A spin glass with unequal bonds on the square lattice, repeating every 30 sites

The infinite square lattice consists of the integer points (x, y), with metric R² = x² + y². Spins σ = ±1 have H = −Σ J σσ′, with bonds on the pairs at R² = 1. The couplings have periods (6,0) and (0,5). Counting x from 0 along each row, the rows y = 0 to 4 of a cell are abcdef, ghijkl, mnopqr, stuvwx, yzABCD. Two letters name a bond, which may cross into the next cell. Unless listed, J = 1.

Sample 1: J = −1 on bz, ci, cA, dB, gm, ij, mn, nt, op, pq, qr, tz, vw, AB; J = −2 on ek, fD, jk, uv, wC, BC; J = 2 on ay, bh, eC, hi, jp, kq, lr; J = −3 on ef, fl, gl, CD; J = 3 on ab, gh, tu, wx, zA.
Sample 2: J = −1 on ci, hi; J = −2 on ms, ou, yz; J = 2 on af, bz, ef, fD, io, jp, mn, nt, qw, sy, xD, yD; J = −3 on uA; J = 3 on ay, de, gl, hn, ij, jk, op, pv, CD.
Sample 3: J = −1 on ab, bh, fD, hi, kl, ou, qr, qw, uA; J = −2 on af, ay, de, zA, CD; J = 2 on ag, fl, wx, xD; J = 3 on ci, eC, kq, nt, pv, rx, tu, uv, AB, BC.
Sample 4: J = −1 on dj, io, sy, uv; J = −2 on tu, BC, CD; J = 2 on ci, gl, ij, jk, jp, kl, mr, sx, wC; J = −3 on ef, fD, gh, gm, kq, ou; J = 3 on hi, pv, uA, wx.

Bound each sample's ground-state energy per cell, E₀, over all configurations of the infinite lattice.

Per cell, E = −S + 2W, where S is the sum of the strengths |J|, and W is that sum over the broken (positive) terms. A loop with a negative product of J is frustrated: it must break a bond. If such loops are weighted so that those through each term add to at most its strength, their total weight is at most W. Those tried here repeat no letter, and loops must close in the infinite lattice.

Sample 1 has S = 91. Its shortest candidates have 4 terms (abzy, afDy, bcih, cdBA, efDC, eflk, klrq, nout, qrxw, stzy, tuAz, vwCB), and the best weights give W ≥ 10. Breaking bc, bz, cd, fD, kl, no, qr, tz, vw in every cell would pay for these, but gives cijdBA no break. Allowing up to 6, 8 terms (44, 146 candidates) gives 21/2, 11.
The certificate puts weight 2 on efDC; 1 on abzy, bcih, cdBA, eflk, qrxw, tuAz, vwCB, hioutn, mnopvuts. So E₀ ≥ −91 + 2·11 = −69.
Setting σ = +1 only on c, d, e, j, l, m, p, r, v, C breaks bc, bz, fD, kl, ms, nt, rx, tz, vB, AB, so W = 11 and E₀ = −69. The shortest loops proved 91% of W.

Sample 2 has S = 95. Its shortest candidates have 4 terms (abzy, cdji, hion, mnts, mrxs, nout, opvu, stzy, tuAz, uvBA), and the best weights give W ≥ 7. Breaking ab, cd, hi, mr, st, tu, uv in every cell would pay for these, but gives aghbzy no break. Allowing up to 6 terms (30 candidates) gives 8.
The certificate puts weight 1 on abzy, cdji, hion, mnts, mrxs, tuAz, uvBA, aghbzy. So E₀ ≥ −95 + 2·8 = −79.
Setting σ = +1 only on u breaks ci, hi, ms, tu, uv, yz, so W = 8 and E₀ = −79. The shortest loops proved 88% of W.

Sample 3 has S = 89. Its shortest candidates have 4 terms (afDy, aflg, bcAz, deCB, dekj, eflk, hion, nout, opvu, pqwv, uvBA, wxDC), and the best weights give W ≥ 10. Breaking bc, dB, ek, fD, gl, no, op, pq, uA, wC in every cell would pay for these, but gives aflrmg no break. Allowing up to 6, 8 terms (44, 146 candidates) gives 10, 11.
The certificate puts weight 1 on aflg, afDy, deCB, eflk, opvu, pqwv, uvBA, wxDC, cdeCBA, abcionmg, hijpvutn. So E₀ ≥ −89 + 2·11 = −67.
Setting σ = +1 only on b, c, d, i, j, k, q, A, B, C, and reversing all spins with each step of (0,5), breaks af, cA, dB, ek, io, jp, ou, pq, vB, wC, so W = 11 and E₀ = −67. The shortest loops proved 91% of W.

Sample 4 has S = 92. Its shortest candidates have 4 terms (abhg, afDy, cdji, deCB, dekj, efDC, eflk, glrm, hion, ijpo, jkqp, klrq, stzy, sxDy, tuAz, uvBA, vwCB, wxDC), and the best weights give W ≥ 11. Breaking ab, af, dj, eC, fl, io, lr, pq, tz, vB, xD in every cell would pay for these, but gives aghbzy no break. Allowing up to 6 terms (46 candidates) gives 12.
The certificate puts weight 1 on abhg, afDy, cdji, eflk, efDC, glrm, hion, jkqp, stzy, uvBA, wxDC, jkqwvp. So E₀ ≥ −92 + 2·12 = −68.
Setting σ = +1 only on f, g, k, l, u, y, z, A, B, D, and reversing all spins with each step of (0,5), breaks af, ag, dj, ek, eC, io, jk, lr, tz, vB, xD, so W = 12 and E₀ = −68. The shortest loops proved 92% of W.

All this took 0.4 s, with the cell's loops already listed.